Four spin-½ electrons on Haldane's sphere at 2l = 5 with Coulomb repulsion, total spin 1

N = 4 spin-½ electrons share the 6 orbitals of one Landau level on a sphere, a finite shell with l = 5/2. That is one flux quantum above the value 2l = 2 N − 4 of the Haldane–Rezayi ν = 1/2 state. With n_m the number of pairs of angular momentum 2l − m (spin triplets for odd m, singlets otherwise), and Haldane's pseudopotentials V_m as coefficients,
H = 1.0451 n₀ + 0.5475 n₁ + 0.4322 n₂ + 0.3814 n₃ + 0.3559 n₄ + 0.345 n₅.
These are the rounded values for 1/r (in units of e²/εℓ) in the n = 0 Landau level, with r the chord in magnetic lengths ℓ and radius √(5/2). There is no neutralizing background. Bound the lowest energy E with total spin S = 1.

Bounds are rounded outwards (lower ones down, upper ones up), and the certificate's constant down. Gaps come from the printed numbers.

The 6 numbers n_m ≥ 0 sum to 6, of which S(S + 1)/2 + 3N(N − 2)/8 = 4 are triplets. Spread evenly over the pair states they give 3.399, the mean energy of all 105 states with S = S_z = 1. The best S = 1 vector in 16 occupation states (5 ms) gives E ≤ 2.712. Gaps to the upper bound are given as shares of the 0.687 gained below that mean.

Minimizing ⟨H⟩ over mean n_m, under conditions that every state obeys, bounds E from below. The rank-k density multipole has the square G_k = 4 + 2 Σ R_k(m) n_m ≥ 0, where the 6j symbol in R_k(m) = 6(−1)^m{5/2 5/2 5−m; 5/2 5/2 k} makes it a polynomial in x = (5 − m)(6 − m)/17.5 − 1: R₁ = x, R₂ = (105 x² + 6 x − 35)/64. The spin density gives G′_k = 12 + 2 (Σ_triplet − 3 Σ_singlet) R_k n_m ≥ 0.
With G₁ alone, the minimum 2.651 has n₁ = 11/7, n₂ = 2 and n₃ = 17/7, where R₁ ≈ 0.143, −0.314, −0.657 and G₁ = 0.
Each row gives the bound, and the multipole that its minimum violates most (relative to its constant term), both from unrounded n_m.
conditions | E ≥ | gap | worst multipole | time
G_k, k ≤ 1 | 2.651 | 8.9% | all ≥ 0 | <1 ms
all G_k, G′_k | 2.651 | 8.9% | all ≥ 0 | <1 ms
Onsager's choice, subtracting the potential's own multipole expansion, gives 2.255 (gap 67%).

A rounded certificate for the full linear program subtracts
0.104 G₁ + 0.02 (triplets − 4)
from H, leaving the constant −0.3360 and pair energies ≥ 0.4975. So E ≥ 6·0.4975 − 0.3360 ≥ 2.649. The best trial state's excess of 0.063 over that sits, by unrounded values, in G₁ (38%), n₄ (31%), n₅ (25%) and n₀ (4%), with the other 2% in smaller terms. The unrounded certificate, which isn't printed, proves the stronger 2.651.

For cubic O, O†O + OO† has no three-body part, so it constrains the n_m too. Its positivity for O = a†a†a† (T1: 10 blocks up to 2×2, 10 ms) leaves the bound as it is. Adding O = a†a†a (T2: 15 blocks up to 6×6, 30 ms) gives 2.658 (gap 7.9%). In all, 2.658 ≤ E ≤ 2.712, with the lower bound from the run with T2, whose own certificate isn't printed.

The mean n_m at each optimum, and the structure factor from all the unrounded n_m (uncertified):
m | x | spread evenly | linear program | + T1, T2 | best trial
0 | 0.71 | 1.05 | 0 | 0.00 | 0.01
1 | 0.14 | 2.40 | 1.57 | 1.69 | 2.22
2 | −0.31 | 0.67 | 2.00 | 1.87 | 1.53
3 | −0.66 | 1.33 | 2.43 | 2.24 | 1.34
4 | −0.89 | 0.29 | 0 | 0.13 | 0.46
5 | −1.00 | 0.27 | 0 | 0.07 | 0.44
G_k/4 for k = 1, …, 5, linear program: 0, 0.31, 1.52, 0.71, 0.67.
+ T1, T2: 0.00, 0.38, 1.38, 0.75, 0.70.
Best trial: 0.06, 0.56, 0.77, 1.01, 0.77.

The same conditions, spin by spin:
S | E ≥ | E ≤
0 | 2.648 | 2.656
1 | 2.658 | 2.712
2 | 2.702 | 2.739
So the ground state has S = 0. A Zeeman term −B S_z forces S = 2 when B > 0.081, and can't when 0 ≤ B < 0.023.